Counting the vibrational levels of ⁶³Cu⁺–²⁰Ne

Let ρ = r/(2.4 Å) > 0 be the scaled separation in ⁶³Cu⁺–²⁰Ne, and u = 1/ρ. Without rotation, in cm⁻¹,

H = −B d²/dρ² + V, B = 0.1929, V = −876u⁴ + 1835u⁶ − 7912u⁸ + 10220u¹⁰ − 4899u¹² + 860u¹⁴.

B belongs to the reduced mass 15.17 daltons. V was fitted to counterpoise-corrected CCSD(T) energies in a diffuse triple-zeta basis from 2.0 to 6.4 Å (rms error 0.07% of the depth), so its coefficients are not the true long-range constants. The rounded numbers define H, whose continuum starts at 0.

Bound the number N of negative eigenvalues, and the scattering length of this model. All claims are about this model, not about experiment.

Bounds on the scattering length, and figures marked "at least" or "at most", are rounded outwards (lower ones down, upper ones up).

The substitution ψ(ρ) = ρφ(u) turns ⟨H⟩/B into ∫(φ′² + qφ²)du, where bound states have φ(0) = 0, and

q = V/(Bu⁴) ≈ −4541 + 9513u² − 41020u⁴ + 52980u⁶ − 25400u⁸ + 4458u¹⁰.

The long tail is now a finite well, since q ≥ 0 beyond u ≈ 1.17740. Bargmann's bound is the integral of u|q| over that well, about 3147.67 − 4570.24 + 18211.46 − 24457.84 + 13002.05 − 2636.75 = 2696.35, so N ≤ 2696.

The curve Au⁶ − Cu⁴ is solvable at zero energy, by u·exp(−√(A/B)u²/2) times Laguerre polynomials, and gains a level each time C/√(AB) passes 3, 7, 11, …. It lies under V for A = 970 and C = 1763, as 887 + 865u² − 7912u⁴ + 10220u⁶ − 4899u⁸ + 860u¹⁰ ≥ 0. Then C/√(AB) = 128.88, so N ≤ 32.

By Sturm's oscillation theorem, N is the number of nodes of the solution of φ″ = qφ that decays into the repulsive wall; it need not vanish at u = 0. Enclose q between staircases and integrate from a point beyond which q ≥ 0. The higher staircase, started with φ = 0, raises H and can only lose nodes. The lower one, started with φ′ = 0, can only gain them. On 4 steps of 0.3, with the phase 0.3√(−q) of each step in units of π:

u | q at most | phase | nodes so far | q at least | phase | nodes so far
1.2 to 0.9 | 710 | – | 0 | −4970 | 6.73 | 7
0.9 to 0.6 | −4360 | 6.31 | 6 | −5170 | 6.87 | 14
0.6 to 0.3 | −3860 | 5.93 | 12 | −4370 | 6.31 | 20
0.3 to 0 | −3980 | 6.02 | 18 | −4550 | 6.44 | 26

These staircases give 18 ≤ N ≤ 26. Once the two counts agree, no level crosses zero between the staircases, and the scattering length −2.4φ′(0)/φ(0) Å lies between theirs. Starting from u = 1.4:

steps | N | scattering length (Å) | time
16 | 22 to 25 | no bound | 50 ms
64 | 23 to 24 | no bound | 200 ms
256 | 23 to 24 | no bound | 10 ms
1024 | 23 | [−1212, −603] | 60 ms
4096 | 23 | [−878, −749] | 200 ms
16384 | 23 | [−825, −793] | 900 ms
65536 | 23 | [−812.7, −804.8] | 3.5 s

So ⁶³Cu⁺–²⁰Ne has exactly 23 vibrational levels in this model. Bargmann's integral is 117 times that, and the solvable curve has 9 too many. The semiclassical count, the integer part of ∫√(−q)du/π + 1/4 = 23.937, is right. Gribakin and Flambaum's estimate of the length is −161.732 tan 23.4371317π = −808.19 Å, which is not excluded. Some other isotopes, with 65536 steps:

pair | B | semiclassical | N | scattering length (Å)
⁶³Cu⁺–²¹Ne | 0.1859 | 24.38 | 24 | [65.64, 66.02]
⁶⁵Cu⁺–²¹Ne | 0.1845 | 24.47 | 24 | [15.27, 15.60]
⁶³Cu⁺–²²Ne | 0.1796 | 24.80 | 24 | [−229.01, −228.08]
⁶⁵Cu⁺–²²Ne | 0.1781 | 24.90 | 24 | [−529.6, −526.0]

Gaps and ratios use the printed bounds unless stated. Intermediate decimals and uncertified values are each rounded from full precision.